Ground-state positivity for a compass model on a bow tie

Each site has a spin ½ with Pauli matrices X, Y, Z, and a string is a product of these. Without a trial state, bound ⟨O⟩ from below in every ground state, for
  (a) H = Y₁Y₂ + X₁X₃ + Z₂Z₃ + X₃X₄ + Y₃Y₅ + Z₄Z₅
    O = −Z₂Z₃
  (b) H = 4Z₁Z₂ + X₁X₃ + X₂X₃ + Z₃Z₄ + Y₃Y₅ + 4X₄X₅
    O = −Y₃Y₅
  (c) H = X₁X₂ + Z₁Z₃ + Z₂Z₃ + Y₃Y₄ + X₃X₅ + Z₄Z₅
    O = −X₃X₅

Lower bounds are rounded down. Percentages come from the rounded numbers as printed.

(a) No operator A can lower a ground state's energy E₀, so ⟨A†[H, A]⟩ = ⟨A†(H − E₀)A⟩ ≥ 0. Write Re for the Hermitian part. Squares have nonnegative means in any state. A commutator with H has mean 0 in any eigenstate. Take
  A₁ = 3Y₂ + iX₂Z₃
    [H, A₁] = 2Y₁Z₂Z₃ + 2X₁X₂Y₃ − 6iX₂Z₃ − 2Y₂ + 2X₂Y₃X₄ − 2X₂X₃Y₅
    Re(A₁†[H, A₁]) = −12 − 2Y₁Y₂ − 2X₁X₃ − 20Z₂Z₃ − 2X₃X₄ − 2Y₃Y₅
  A₂ = 4 − 3Z₂Z₃ + 3X₃X₄ + 3Y₃Y₅ + 2iY₁X₂Z₃ − 2iX₁Z₂Y₃
    A₂†A₂ = 51 − 24Z₂Z₃ + 24X₃X₄ + 24Y₃Y₅ + 12Y₁Y₂ + 12X₁X₃ + 12Y₁X₂Y₃X₄ + 12X₁Z₂Z₃X₄ − 12Y₁X₂X₃Y₅
  i[H, Y₁X₂Z₃]/2 = Z₂Z₃ − Y₁Y₂ + Y₁X₂Y₃X₄ − Y₁X₂X₃Y₅, whose mean is 0
  i[H, X₁Z₂Y₃]/2 = −Z₂Z₃ + X₁X₃ − X₁Z₂Z₃X₄, whose mean is 0
Let W = 12Re(A₁†[H, A₁]) + A₂†A₂ − 12(i[H, Y₁X₂Z₃]/2) + 12(i[H, X₁Z₂Y₃]/2), and compare it with O term by term:
operator | coefficient in W | in 288·O
Z₂Z₃ | 12·(−20) − 24 − 12 + 12·(−1) = −288 | −288
Y₁Y₂ | 12·(−2) + 12 − 12·(−1) = 0 | 0
X₁X₃ | 12·(−2) + 12 + 12 = 0 | 0
X₃X₄ | 12·(−2) + 24 = 0 | 0
Y₃Y₅ | 12·(−2) + 24 = 0 | 0
Y₁X₂Y₃X₄ | 12 − 12 = 0 | 0
X₁Z₂Z₃X₄ | 12 + 12·(−1) = 0 | 0
Y₁X₂X₃Y₅ | −12 − 12·(−1) = 0 | 0
1 | 12·(−12) + 51 = −93 | 0
So 288·O = W + 93. As ⟨W⟩ ≥ 0, ⟨O⟩ ≥ 31/96 ≥ 0.3229.

Numerically (uncertified) the least mean is 0.427, of which the bound proves 76%.

(b) Take
  A₁ = 5X₄X₅ + iY₃X₄Z₅ − iZ₃Y₄X₅
    [H, A₁] = −2X₁Z₃X₄Z₅ − 2X₁Y₃Y₄X₅ − 2X₂Z₃X₄Z₅ − 2X₂Y₃Y₄X₅ + 10iZ₃Y₄X₅ − 4X₄X₅ − 10iY₃X₄Z₅ + 8Y₃Y₅ + 8Z₃Z₄
    Re(A₁†[H, A₁]) = −40 − 4X₁X₃ − 4X₂X₃ − 54Z₃Z₄ − 54Y₃Y₅ − 16X₄X₅
  i[H, X₃Z₄Y₅]/2 = −Y₃Y₅ + Z₃Z₄, whose mean is 0
  i[H, Y₃X₄Z₅]/2 = −X₁Z₃X₄Z₅ − X₂Z₃X₄Z₅ − X₄X₅ + 4Y₃Y₅, whose mean is 0
Let W = 3Re(A₁†[H, A₁]) + 162(i[H, X₃Z₄Y₅]/2) + (i[H, Y₃X₄Z₅]/2):
operator | in W | in 320·O
Y₃Y₅ | 3·(−54) + 162·(−1) + 4 = −320 | −320
X₁X₃ | 3·(−4) = −12 | 0
X₂X₃ | 3·(−4) = −12 | 0
Z₃Z₄ | 3·(−54) + 162 = 0 | 0
X₄X₅ | 3·(−16) − 1 = −49 | 0
X₁Z₃X₄Z₅ | −1 | 0
X₂Z₃X₄Z₅ | −1 | 0
1 | 3·(−40) = −120 | 0
So 320·O = W + 120 + 12X₁X₃ + 12X₂X₃ + 49X₄X₅ + X₁Z₃X₄Z₅ + X₂Z₃X₄Z₅. As ⟨W⟩ ≥ 0 and no string's mean exceeds 1 in size, ⟨O⟩ ≥ (120 − 12 − 12 − 49 − 1 − 1)/320 = 9/64 ≥ 0.1406.

Numerically the least mean is 0.213, of which the bound proves 66%.

(c) Take
  A₁ = 3Z₄Z₅ + iX₃Z₄Y₅ − iY₃X₄Z₅
    [H, A₁] = −2Z₁Y₃Z₄Y₅ − 2Z₁X₃X₄Z₅ − 2Z₂Y₃Z₄Y₅ − 2Z₂X₃X₄Z₅ + 6iY₃X₄Z₅ − 4Z₄Z₅ − 6iX₃Z₄Y₅ + 2X₃X₅ + 2Y₃Y₄
    Re(A₁†[H, A₁]) = −24 − 4Z₁Z₃ − 4Z₂Z₃ − 22Y₃Y₄ − 22X₃X₅ − 4Z₄Z₅
  A₂ = 4Y₃ − iZ₃X₅ + iZ₁X₃ + iZ₂X₃ + Y₄ + Y₃Z₄Z₅
    A₂†A₂ = 21 + 8X₃X₅ + 8Z₁Z₃ + 8Z₂Z₃ + 8Y₃Y₄ + 8Z₄Z₅ + 2Z₁Z₂ + 2Z₁Z₃Z₄Z₅ + 2Z₂Z₃Z₄Z₅
  i[H, Z₃Y₄X₅]/2 = −X₃X₅ + Y₃Y₄, whose mean is 0
Let W = 2Re(A₁†[H, A₁]) + A₂†A₂ + 36(i[H, Z₃Y₄X₅]/2):
operator | in W | in 72·O
X₃X₅ | 2·(−22) + 8 + 36·(−1) = −72 | −72
Z₁Z₃ | 2·(−4) + 8 = 0 | 0
Z₂Z₃ | 2·(−4) + 8 = 0 | 0
Y₃Y₄ | 2·(−22) + 8 + 36 = 0 | 0
Z₄Z₅ | 2·(−4) + 8 = 0 | 0
Z₁Z₂ | 2 | 0
Z₁Z₃Z₄Z₅ | 2 | 0
Z₂Z₃Z₄Z₅ | 2 | 0
1 | 2·(−24) + 21 = −27 | 0
So 72·O = W + 27 − 2Z₁Z₂ − 2Z₁Z₃Z₄Z₅ − 2Z₂Z₃Z₄Z₅. Thus ⟨O⟩ ≥ (27 − 2 − 2 − 2)/72 = 7/24 ≥ 0.2916.

Numerically the least mean is 0.378, of which the bound proves 77%.